Searching for the best lower bound from a fixed number of operators: the out-of-plane π electrons of propynal with its C1–C2 bond stretched to 2.45 Å

Propynal (C₃H₂O, SMILES C#CC=O, with its heavy atoms numbered from the left), with its C1–C2 bond stretched from 1.20 to 2.45 Å. Bond lengths in Å: C2–C3 1.43; C3–O 1.20. We keep 4 electrons in 4 atom-centred combinations of RHF/6-31G* orbitals, and freeze the other 24. They are 1 = p(C1), 2 = p(C2), 3 = p(C3), 4 = p(O).

Let a_p and b_p remove an up and a down electron from orbital p, and E_pq = a_p†a_q + b_p†b_q. Then H = Σ h_pq E_pq + ½ Σ (pq|rs) (E_pq E_rs − δ_qr E_ps) is defined by these rounded integrals, with h_pq = h_qp and (pq|rs) = (qp|rs) = (rs|pq). Any others are set to zero. That can drop small repulsion integrals, apart from their mean field, which we add to h. With that and the rounding, this H is only a model of the active space. Energies are in millihartree.
h11 = −530, h22 = −1360, h33 = −1429, h44 = −1601, h12 = −21, h13 = 5, h23 = −116, h24 = 6, h34 = −163
(11|11) = 609, (11|22) = 205, (11|33) = 133, (11|44) = 112, (22|22) = 597, (22|33) = 322, (22|44) = 218, (33|33) = 649, (33|44) = 381, (44|44) = 810
(23|23) = 5, (34|34) = 7
(11|12) = −6, (11|23) = −2, (22|12) = −5, (22|23) = −2, (22|24) = 7, (22|34) = −5, (33|12) = −2, (33|23) = −10, (33|34) = −4, (44|23) = −9, (44|24) = 8, (44|34) = −8

E₀ is the lowest energy of this finite-basis H for 4 electrons with total spin 0. ⟨H⟩ is linear in the moments γ_pq = ⟨E_pq⟩ and Γ(pq|rs) = ⟨E_pq E_rs⟩ − δ_qr γ_ps, the spin-free one- and two-electron reduced density matrices (RDMs). As H is real, we can take the state to be real, with γ_pq = γ_qp and Γ(pq|rs) = Γ(rs|pq) = Γ(qp|sr). Minimizing ⟨H⟩ over all values of the moments that meet a chosen set of necessary conditions is a semidefinite program, and gives a lower bound (the variational 2-RDM method, or bootstrap).

Our operators are the excitations E_pq, the triplet excitations M_pq = √6 b_p†a_q, the singlet pairs S_pq = b_q a_p + b_p a_q, the triplet pairs T_pq = √6 a_q a_p, the hole pairs S† and T†, and c_p = √2 a_p and c†. The square roots only clear fractions. Averaging a state over all directions of its spin leaves γ and Γ unchanged, so we always do so, for trial states too. Then γ and Γ determine the averages of our operators' products. Normal ordering gives
⟨S_pq†S_rs⟩ = Γ(pr|qs) + Γ(ps|qr)
⟨T_pq†T_rs⟩ = Γ(pr|qs) − Γ(ps|qr)
For holes, add 2δ_pq w_rs + 2δ_rs w_pq − δ_ps w_rq − δ_rq w_ps to each Γ(pq|rs), where w = δ − γ.

The N-representability conditions that we impose are:
- Sum rules, two for the number of electrons and one for the total spin: Σ γ_pp = 4, Σ_r Γ(pq|rr) = 3γ_pq and Σ_r Γ(pr|rq) = 0.
- Box bounds: 0 ≤ γ_pp ≤ 2, 0 ≤ Γ(pp|qq) ≤ 4, and any other γ is within ±1 and Γ within ±2.
- ⟨A†A⟩ ≥ 0 for each single operator A above.
- The square O†O has ⟨O†O⟩ ≥ 0 for every real combination O of the operators in a chosen basis, so that their moment matrix ⟨A†B⟩ is positive semidefinite. It has a block for each type of operator, and the constant 1 counts as type E. Complete blocks give the P (S, T), Q (S†, T†) and G (E, M) conditions.

This H is small enough to diagonalize, so we do that first. To make a trial state, we take the main kets of the exact lowest state, and optimize and round their amplitudes. This trial state, which we don't normalize, gives an upper bound. In its kets, pq creates the singlet pair a_p†b_q† + a_q†b_p†, and pp creates a_p†b_p†.
ψ = 200|22 44⟩ + 153|22 34⟩ + 120|23 44⟩ − 83|24 33⟩ + 54|22 33⟩ + 36|33 44⟩ + 17|12 44⟩ + 15|12 34⟩ + 7|12 33⟩ + 7|13 44⟩ − 7|14 33⟩ − 4|14 22⟩ − 3|14 23⟩
Its energy is U ≈ −4085.316, and its correlation energy, counted from the determinant of its most occupied natural orbitals, is 22. The orbitals hold 0.01, 1.65, 0.83 and 1.50 electrons, each rounded separately. By the gap we mean U minus the lower bound, and by a gain or loss a rise or fall of the lower bound. We also solve with complete blocks beforehand, and use that bound and E₀ to judge our progress and decide when to stop.

We start with the operators that act only within orbitals {1, 2} or {3, 4}:
Complete blocks: c, c†
Block E: 1, E11, E12, E21, E22, E33, E34, E43, E44
Block M: M11, M12, M21, M22, M33, M34, M43, M44
Block S: all but S13, S14, S23 and S24
Block S†: all but S13†, S14†, S23† and S24†
Block T: T12, T34
Block T†: T12†, T34†
The bound is then −4204.3.

We may add 8 operators, and want the smallest gap. We first choose them greedily. At each step we look for single operators or small groups that would rule out the current minimizer, and shortlist them, mainly by cheap estimates that use ψ. We try each candidate by solving again, and keep the one that raises the bound most per operator. Those that we show or work through are picked afterwards: the winner, and a sample that favours large gains and violations. Choices are made before rounding, and ties or very near ties are broken arbitrarily. Gains, losses and computed bounds follow from the rounded gaps, so a very small gain or loss shows as zero. Moments, matrix entries, weights and other diagnostics are each rounded from unrounded values, so they can disagree in the last digits, or show as zero when small. Numbers are computed in floating point unless they are called proved. Proved bounds are rounded outwards, and the windows between them come from the printed numbers, as do percentages. By the minimizer we mean the optimal moments, taken near their analytic centre if they aren't unique.

The dual solution is a certificate: it writes ⟨H⟩ as the bound plus nonnegative terms, such as weighted squares. A term's slack is its value in ψ, so the slacks add up to the gap and show where the bound, or ψ, falls short. In a tight certificate, an operator's square can therefore have a large weight only if the operator nearly annihilates ψ. A certificate's split into squares isn't unique, so squares that we quote in different places can come from different splits.

Step 1. The gap is 119.0. We try 33 candidates.
The off-diagonal moments that lower the minimizer's energy most, relative to ψ, are Γ(23|33) = 2 (0.25 in ψ; coefficient −20 in ⟨H⟩, counting every term with this moment), Γ(24|44) = −2 (−0.32 in ψ; coefficient 16 in ⟨H⟩) and Γ(22|24) = −2 (−0.34 in ψ; coefficient 14 in ⟨H⟩).
As a check, we then solve for each operator not yet in block E, with these gains: E13 → 0.0; E14 → 5.9; E23 → 53.6; E24 → 41.2; E31 → 0.0; E32 → 50.7; E41 → 29.8; E42 → 40.6.
And for each not yet in block M: M13 → 0.0; M14 → 3.7; M23 → 45.7; M24 → 54.8; M31 → 0.0; M32 → 22.2; M41 → 16.8; M42 → 46.3.
And for each not yet in block S: S13 → 0.0; S14 → 19.8; S23 → 41.6; S24 → 46.0.
And for each not yet in block S†: S13† → 0.0; S14† → 19.8; S23† → 42.8; S24† → 48.0.
The same check in blocks T and T† gives only gains that round to zero.
The best of these is also the best of our candidates. We keep M24, which moves an electron from p(O) to p(C2) and flips its spin. The operator M24 + 0.5 M34 puts an electron into the bonding combination of p(C2) and p(C3), φ2 + 0.5φ3 (where φ_p is orbital p), which already holds 1.98 electrons. So its square averages to only 0.075 in ψ, against 0.73 for M24 alone. The new certificate has M24 in the square of M24 + 0.37 M34 − 0.28 M44 − 0.24 M22, with weight 10, and its cross terms with M24 supply all of the coefficient 16 of Γ(24|44) in ⟨H⟩.

Step 2. The gap is 64.2. We try 31 candidates, and show 13.
Slack in each block or other part of the certificate, leaving out any that rounds to zero: box bounds 36, E 4, M 1, S 6, S† 4, c 7, c† 6.
(a) The minimizer has Γ(11|23) = −0.93 (0.01 in ψ; coefficient −4 in ⟨H⟩) and γ11 = 0.19 (0.01 in ψ). For A = T12† and B = T13†,
⟨A†A⟩ = 6 − 3γ11 − 3γ22 + Γ(11|22) − Γ(12|21) = 0.87
⟨A†B⟩ = −3γ23 + Γ(11|23) − Γ(12|31) = −3.64, ⟨B†B⟩ = 6 − 3γ11 − 3γ33 + Γ(11|33) − Γ(13|31) = 3.31
So O = A + 0.7B has ⟨O†O⟩ = −2.6, against 0.15 in ψ.
Adding T13† gains 8.9.
(b) The minimizer has Γ(23|33) = 2 (0.25 in ψ; coefficient −20 in ⟨H⟩), Γ(22|33) = 1.15, Γ(23|32) = −0.09 and Γ(33|33) = 0.19. For O = S33 − 0.9 S23,
⟨O†O⟩ = 2Γ(33|33) + 0.81[Γ(22|33) + Γ(23|32)] − 3.6Γ(23|33) = 0.38 + 0.86 − 7.20 = −5.96, against 0.37 in ψ.
Adding S23 would constrain Γ(23|33), whose box-bound term has slack 28. It gains 27.1.
(c) The minimizer has Γ(24|43) = −2 (−0.80 in ψ; coefficient 0 in ⟨H⟩). For A = S24† and B = S34†,
⟨A†A⟩ = 2 − γ22 − γ44 + Γ(22|44) + Γ(24|42) = 0.25
⟨A†B⟩ = −γ23 + Γ(23|44) + Γ(24|43) = −1.08, ⟨B†B⟩ = 2 − γ33 − γ44 + Γ(33|44) + Γ(34|43) = 0.78
So O = A + 0.8B has ⟨O†O⟩ = −1.0, against 0.06 in ψ.
Adding S24† would constrain Γ(24|43), whose box-bound term has slack 8. It gains 9.4.
Gains from other candidates: E23 → 26.6; E31 → 0.1; E32 → 36.3; M14 → 0.0; M23 → 35.8; M42 → 8.5; T13 → 6.7; T14 → 0.0; T24 → 8.9; T24† → 6.7.
We keep E32, which moves an electron from p(C2) to p(C3). The new certificate has E32 in the square of E33 + 0.87 E44 − 0.42 E32 − 1.88, with weight 19, and its cross terms with E32 supply −16 of the coefficient −20 of Γ(23|33) in ⟨H⟩.

In tables, O combines the new operators, and perhaps some already in the basis, so that its square has a negative average at the minimizer.

Steps 3 to 8, showing only what we keep:
step | gap | add | O | ⟨O†O⟩ | in ψ | gain
3 | 27.91 | E23 | E23 + 0.9 E21 − 0.7 E22 | −0.72 | 0.25 | 13.28
4 | 14.63 | S23† | S23† − S34† | −0.66 | 0.055 | 5.60
5 | 9.03 | M32 | M44 + 0.8 M33 − 0.7 M32 | −1.3 | 0.16 | 3.13
6 | 5.90 | M42 | M21 + 0.8 M42 + 0.5 M32 | −0.66 | 0.072 | 1.98
7 | 3.92 | S24† | S24† + 0.8 S44† − 0.6 S33† | −0.023 | 0.0034 | 0.67
8 | 3.25 | M31 | M31 − 0.7 M43 − 0.4 M32 − 0.2 M34 | −0.11 | 0.021 | 0.62

With 8 operators added, the bound is −4087.945 and the gap is 2.629.

Later choices can make earlier ones redundant, so we next try swaps. We take out each of the added operators in turn, try up to 20 likely others in its place, and list the best of them. For up to seven rounds we make the best swap, unless it gains very little. After the first round, a table may show only the best swap and a random sample of the others.

Swap 1. The gap is 2.629.
Slack by part: E 1.47, M 0.38, S 0.38, S† 0.26, c 0.14.
Terms with most slack, taking at most one from each block: the square of E44 + 0.96 E33 + 0.3 E23 − 2.6 + … with weight 173 has 1.2; the square of S34 − 0.84 S33 − 0.46 S44 + 0.12 S22 + … with weight 13 has 0.37; the square of M34 + 0.9 M32 − 0.67 M31 + 0.59 M24 + … with weight 16 has 0.25.
Off the diagonal, the energy is lowered most by γ12 = 0.174 (0.151 in ψ; coefficient −42 in ⟨H⟩), γ23 = 0.6117 (0.6100 in ψ; coefficient −232 in ⟨H⟩), γ13 = 0.019 (0.039 in ψ; coefficient 10 in ⟨H⟩) and Γ(12|22) = 0.150 (0.130 in ψ; coefficient −10 in ⟨H⟩).
take out | gap without it | put in | gap then
E23 | 5.23 | S24 | 3.41
E32 | 7.75 | S23 | 3.71
M24 | 3.96 | S23 | 2.873
M31 | 3.25 | S23 | 2.681
M32 | 6.25 | E24 | 3.42
M42 | 4.63 | S23 | 3.06
S23† | 6.07 | M23 | 3.20
S24† | 3.30 | E24 | 2.722
These swaps would gain very little, if anything, so we stop.

A greedy search favours the blocks that it has already opened. So for each block that lacks more than 4 operators at the start, we also try filling it first, and using the others only once it stops gaining. In both stages we undo any last steps that gain little per operator. These are the operators picked, with the gap after each:
Block E first: E23 → 65.4; E41 → 34.2; E32 → 16.23; E24 → 11.73; E42 → 7.62; E31 → 7.12; E14 → 5.97; S23† → 2.521.
Block M first: M24 → 64.2; M23 → 28.38; M32 → 12.57; M42 → 8.22; M31 → 7.51; M13 → 5.48; M14 → 3.71; M41 → 3.17.
We also try a beam search, with a tighter shortlist. It extends each basis by only its most promising candidates, and keeps the best four such bases of each size, counting those with equal gaps as one. It picks these, with the gap after each: E32 → 68.3; S24† → 26.18; E23 → 13.48; S23† → 8.94; S23 and S24 → 4.08; E24 → 3.03; T14 → 1.704.

We can also work downwards, by completing blocks and then repeatedly dropping the new operators that the certificate needs least, until few enough are left:
blocks completed | new operators | gap with them all | left after pruning | gap
all | 32 | 0.201 | E24, M23, M24, M31, M32, S23, S24, S24† | 3.62

The best choice that we kept is E23, E24, E32, S23, S24, S23†, S24† and T14, with a gap of 1.704 against the greedy 2.629. It has 4 operators in common with the greedy choice.

Completing every block, which gives all of P, Q and G, would leave a gap of 0.201. Adding the T1 and T2 conditions as well, ⟨O†O + OO†⟩ ≥ 0 for every cubic O, would leave 0.061.

The sum-of-squares certificate for the conditions that we chose, rounded to rational numbers and verified in exact arithmetic, proves E₀ ≥ −4087.020. These are some of its main squares:
weight | operator | slack
105 | E33 + 0.54 E44 + 0.46 E23 − 2.07 + … | 0.24
52 | S34† + 0.72 S33† − 0.25 S23† − 0.22 S24† + … | 0.08
42 | S33 − 0.89 S34 − 0.83 S23 + 0.4 S44 + … | 0.17
42 | E44 − 0.78 E43 + 0.53 E24 − 1.33 + … | 0.49
37 | S23† + 0.68 S33† − 0.19 S12† − 0.19 S24† + … | 0.05
10 | M34 + M43 − 0.93 M22 + 0.63 M44 + … | 0.14
The operator S34† + 0.6 S33† puts an electron into the bonding combination of p(O) and p(C3), φ4 + 0.6φ3, which already holds 1.97 electrons. So its square averages to only 0.035 in ψ, against 0.71 for S34† alone.
The operator S23† + 0.5 S33† puts an electron into the bonding combination of p(C2) and p(C3), φ2 + 0.5φ3, which already holds 1.98 electrons. So its square averages to only 0.022 in ψ, against 0.44 for S23† alone.
The operator M34 + 1.6 M44 puts an electron into the bonding combination of p(C3) and p(O), φ3 + 1.6φ4, which already holds 1.97 electrons. So its square averages to only 0.11 in ψ, against 2.4 for M34 alone.

With the trial state, we have proved −4087.020 ≤ E₀ ≤ −4085.315, a window of 1.705, or 7.8% of ψ's correlation energy. Our earlier diagonalization gave E₀ ≈ −4085.377, so the lower bound is off by 1.643 and the upper by 0.062.